The order of the levels of a Coulomb, logarithmic and linear potential for bottom–charm mesons

In the continuum in three dimensions, H = −0.4∇² + V(r), in GeV and GeV⁻¹, for a reduced mass of 1.25, with V(r) = −0.25/r + 0.2 ln r + 0.1r. A level's label starts with its number of radial nodes plus one. In what order do the lowest levels come, and how short a proof does each step have?

Bounds are rounded outwards (lower ones down, upper ones up), and each staircase's heights away from the curve that it bounds, sometimes with an extra margin. Gaps between levels come from the printed numbers.

At a fixed energy ε, w = √r times the radial function obeys w″ = Qw in the variable ln r, with Q = (ℓ + ½)² + 2.5r²(V − ε). By Sturm's theorem its zeros count the sector's levels below ε, and raising Q can only remove zeros. So a staircase above Q can prove that one level is below ε, and a staircase below Q that the next is above. The table lists consecutive levels from a validated integration, with the running number of states, not counting spin. It then gives the uncertified kinetic energy, the gap to the next level, between the middles of their intervals and relative to the lower one's kinetic energy, a separating ε, and the fewest steps found for the two staircases, with at most 60 each and round radii.

level | E between | states | ⟨T⟩ | gap | ε | steps
1s | 0.3168 and 0.3169 | 1 | 0.286 | 119% | 0.55 | 5 + 3
1p | 0.6561 and 0.6562 | 4 | 0.292 | 44% | 0.72 | 10 + 15
2s | 0.7840 and 0.7841 | 5 | 0.332 | 29% | 0.85 | 18 + 11
1d | 0.8796 and 0.8797 | 10 | 0.324 | 35% | 0.94 | 9 + 14
2p | 0.9920 and 0.9921 | 13 | 0.358 | 19% | 1.03 | 25 + 8
1f | 1.0605 and 1.0606 | 20 | 0.360 | 11% | – | none found
3s | 1.0985 and 1.0986 | 21 | 0.394 | 16% | 1.14 | 38 + 32
2d | 1.1616 and 1.1617 | 26 | 0.391 | 14% | 1.2 | 21 + 14
1g | 1.2178 and 1.2179 | 35 | 0.395 | – | – | –

Two of these pairs of staircases are written out below. On a step of height ±k², let a be k times its length in ln r. Then y = w′/w becomes k(y + k tanh a)/(k + y tanh a) for +k², and k(y − k tan a)/(k + y tan a) for −k². A finite first step starts w at y = k, and the last step adds a zero if it's entered with y < −k. A wall is an infinitely high step, which starts w at zero or ends the count. Each row gives the radius where a step ends, its height (proved in interval arithmetic), a, the new y and the zeros so far. The proof itself uses unrounded a and y.

For 1p < 0.72, Q = 0.025(90 − 25r − 72r² + 10r³ + 20r² ln r), and a staircase above Q must give at least one zero:
r | height | a | y | zeros
0.82 | 2.26 | – | 1.503 | 0
1.2 | 0.6 | 0.2949 | 1.109 | 0
1.55 | −0.52 | 0.1846 | 0.7568 | 0
1.9 | −1.58 | 0.2559 | 0.3697 | 0
2.25 | −2.56 | 0.2705 | −0.06960 | 0
3.6 | −3.36 | 0.8615 | −2.307 | 0
4.3 | −0.35 | 0.1051 | −4.027 | 0
5.2 | 7.78 | 0.5301 | −8.936 | 0
7.3 | 51.99 | 2.446 | 8.300 | 1
∞ | wall | – | – | 1

For 2s > 0.72, Q = 0.025(10 − 25r − 72r² + 10r³ + 20r² ln r), and a staircase below Q must give at most one zero:
r | height | a | y | zeros
0.115 | 0.14 | – | 0.3742 | 0
0.22 | −0.01 | 0.06487 | 0.2958 | 0
0.32 | −0.19 | 0.1633 | 0.2014 | 0
0.43 | −0.41 | 0.1892 | 0.07434 | 0
0.55 | −0.69 | 0.2045 | −0.09612 | 0
0.68 | −1.02 | 0.2143 | −0.3226 | 0
0.82 | −1.41 | 0.2223 | −0.6297 | 0
0.99 | −1.9 | 0.2597 | −1.133 | 0
1.2 | −2.53 | 0.3060 | −2.111 | 0
1.5 | −3.44 | 0.4139 | −5.852 | 0
3.9 | −6.14 | 2.368 | −1.037 | 1
4.6 | −4.39 | 0.3459 | −2.181 | 1
5.2 | −0.24 | 0.06006 | −3.018 | 1
6.2 | 5.76 | 0.4221 | −4.134 | 1
∞ | 21.83 | – | k ≈ 4.672 | 1

For 1d < 0.94, Q = 0.025(250 − 25r − 94r² + 10r³ + 20r² ln r), and a staircase above Q must give at least one zero:
r | height | a | y | zeros
1.55 | 6.26 | – | 2.502 | 0
2.15 | 1.1 | 0.3432 | 1.593 | 0
2.7 | −1.7 | 0.2970 | 0.8691 | 0
3.3 | −4.02 | 0.4023 | 0.01337 | 0
4.6 | −5.87 | 0.8047 | −2.491 | 0
5.3 | −2.43 | 0.2208 | −4.429 | 0
6.2 | 6.7 | 0.4060 | −10.06 | 0
8.4 | 58.45 | 2.322 | 8.807 | 1
∞ | wall | – | – | 1

For 2p > 0.94, Q = 0.025(90 − 25r − 94r² + 10r³ + 20r² ln r), and a staircase below Q must give at most one zero:
r | height | a | y | zeros
0.59 | 1 | – | 1.000 | 0
0.85 | 0.1 | 0.1155 | 0.7601 | 0
1.1 | −0.9 | 0.2446 | 0.4361 | 0
1.3 | −1.8 | 0.2241 | 0.1213 | 0
1.5 | −2.7 | 0.2351 | −0.2677 | 0
1.7 | −3.7 | 0.2408 | −0.7661 | 0
1.95 | −4.8 | 0.3006 | −1.621 | 0
2.35 | −6.6 | 0.4793 | −4.399 | 0
5 | −10.8 | 2.481 | −0.9054 | 1
5.5 | −8.3 | 0.2746 | −1.884 | 1
6 | −4.9 | 0.1926 | −2.776 | 1
6.6 | 0.1 | 0.03014 | −3.762 | 1
7.6 | 8.7 | 0.4161 | −5.223 | 1
∞ | 30 | – | k ≈ 5.477 | 1